Grand potential of free fermions on the stacked dice lattice at T = 1/2

The infinite stacked dice lattice has sites A, B and C in each cell (r₁,r₂,r₃). The bonds are A–A(0,0,1), A–B, A–B(−1,0,0), A–B(0,−1,0), B–B(0,0,1), B–C, B–C(−1,0,0), B–C(0,−1,0), C–C(0,0,1) and their translates, where a bare letter means cell 0. Spinless fermions hop with the one-particle matrix h, whose elements are −1 on every bond, with site energies 0 on A, C and 2 on B measured from the chemical potential. With Boltzmann's constant 1, bound W = 1/3 − T ln 2 − Ω, where Ω is the grand potential per site.

Bounds are rounded outwards (lower ones down, upper ones up), and the gaps between them come from the printed numbers. The factor by which the site weights grow is rounded up to a multiple of 1/2.

Over h's eigenvalues ε, Ω = ⟨ε⟩/2 − T⟨ln 2cosh(ε/2T)⟩. So W is the mean of g(x) = (1/2) ln cosh(√x) over the spectrum of x = h². As a sum of T ln(1 + x/ν²) over Matsubara frequencies ν, g has derivatives of alternating sign. The absolute entries of h map the site weights (4, 7, 4) to (29, 52, 29), at most 15/2 times as much, so x ≤ 225/4.

Summing the squares in a row of hᵏ gives the diagonal of h²ᵏ.
At A and C, h²: 5×1² = 5; h⁴: 5² + 12×2² + 11×1² = 84; h⁶: 3×20² + 2×12² + 13×6² + 6×4² + 24×3² + 15×2² + 2×1² = 2330; h⁸: 84² + 3×72² + 6×68² + 3×56² + 6×32² + 3×30² + 2×24² + 2×22² + 15×16² + 12×12² + 36×8² + 24×6² + 12×4² + 12×2² + 2×1² = 79702.
At B, h²: 2² + 8×1² = 12; h⁴: 12² + 2×4² + 24×2² + 2×1² = 274; h⁶: 44² + 2×33² + 6×20² + 6×8² + 26×6² + 6×4² + 12×3² + 12×2² + 2×1² = 8088; h⁸: 274² + 2×152² + 6×80² + 6×72² + 12×68² + 2×64² + 12×32² + 18×16² + 24×12² + 44×8² + 18×4² + 2×1² = 277926.

For k = 0, 1, …, the moments mₖ = ⟨xᵏ⟩ begin 1, 22/3, 442/3, 12748/3, 437330/3, 16647892/3, 678702628/3, 9670151496. The means of (225/4 − x)xᵏ begin 587/12, 1591/6, 24229/6, 279745/3, 15903841/6, 257741297/3.

A Gauss, Radau or Lobatto rule replaces the spectrum by a few weighted nodes with the same moments up to order K, fixing none, one or both ends of x's range as nodes. The others are the roots of a polynomial that is orthogonal under the weight which vanishes at those ends. The rule integrates a Hermite interpolant of g, whose remainder has one sign, so rules with a node at 0 give lower bounds and the others upper bounds.
K = 1: Lobatto gives (587/675) g(0) + (88/675) g(225/4), so W ≥ 0.443.
   Gauss gives g(22/3), so W ≤ 1.010.
K = 2: Radau gives (421/663) g(0) + (242/663) g(221/11), so W ≥ 0.691.
   Radau gives 0.96237 g(3182/587) + 0.03763 g(225/4) ≈ 0.7913 + 0.1281, so W ≤ 0.920.
K = 3: Lobatto gives 0.5601 g(0) + 0.42447 g(15.229) + 0.01545 g(225/4) ≈ 0 + 0.6812 + 0.0526, so W ≥ 0.733.
   Gauss, from the roots of 421x² − 14260x + 42546, gives 0.8523 g(3.306) + 0.1477 g(30.57) ≈ 0.491 + 0.357, so W ≤ 0.848.
K = 4: Radau, from the roots of 21273x² − 996661x + 7697089, gives 0.4576 g(0) + 0.46763 g(9.7533) + 0.07473 g(37.10) ≈ 0 + 0.5686 + 0.2017, so W ≥ 0.770.
   Radau, from the roots of x² − 27.4375x + 66.1809, gives 0.799423 g(2.67234) + 0.193282 g(24.7652) + 0.007295 g(225/4) ≈ 0.39128 + 0.41395 + 0.02483, so W ≤ 0.831.

Gaps are relative to the last row's midpoint, W ≈ 0.803, and some odd K are skipped.
K | W ≥ | W ≤ | gap/W
5 | 0.782 | 0.817 | 4.4%
6 | 0.793 | 0.812 | 2.4%
7 | 0.796 | 0.808 | 1.5%
8 | 0.7996 | 0.8061 | 0.81%
10 | 0.8015 | 0.8039 | 0.30%
12 | 0.80223 | 0.80309 | 0.11%
14 | 0.80248 | 0.80280 | 0.040%
These rules and 14 exact moments took 0.3 s. The high-temperature series begins 11/6 − 221/36 + 6374/135 − 743461/1512 ≈ −448.8, with growing terms. Over a range of T, K = 8 gives:
T | W ≥ | W ≤
2 | 0.391178 | 0.391180
1 | 0.60718 | 0.60740
1/2 | 0.7996 | 0.8061
1/4 | 0.922 | 0.952
1/8 | 0.986 | 1.037

Now reverse the hopping's sign on the B–C(0,−1,0) bonds.
At A and C, h²: 5×1² = 5; h⁴: 5² + 10×2² + 11×1² = 76; h⁶: 2×18² + 16² + 2×12² + 9×6² + 4² + 24×3² + 13×2² + 2×1² = 1802.
At B, h²: 2² + 8×1² = 12; h⁴: 12² + 2×4² + 20×2² + 2×1² = 258; h⁶: 44² + 2×33² + 4×18² + 2×16² + 2×8² + 18×6² + 12×3² + 8×2² + 2×1² = 6840.
The moments become 1, 22/3, 410/3, 10444/3, 101574, 9573332/3, …, first differing at m₂. With the same K for both models, it takes K = 7 to prove that this lowers Ω, by W ≥ 0.8083 against the old bound to more digits, W ≤ 0.8078.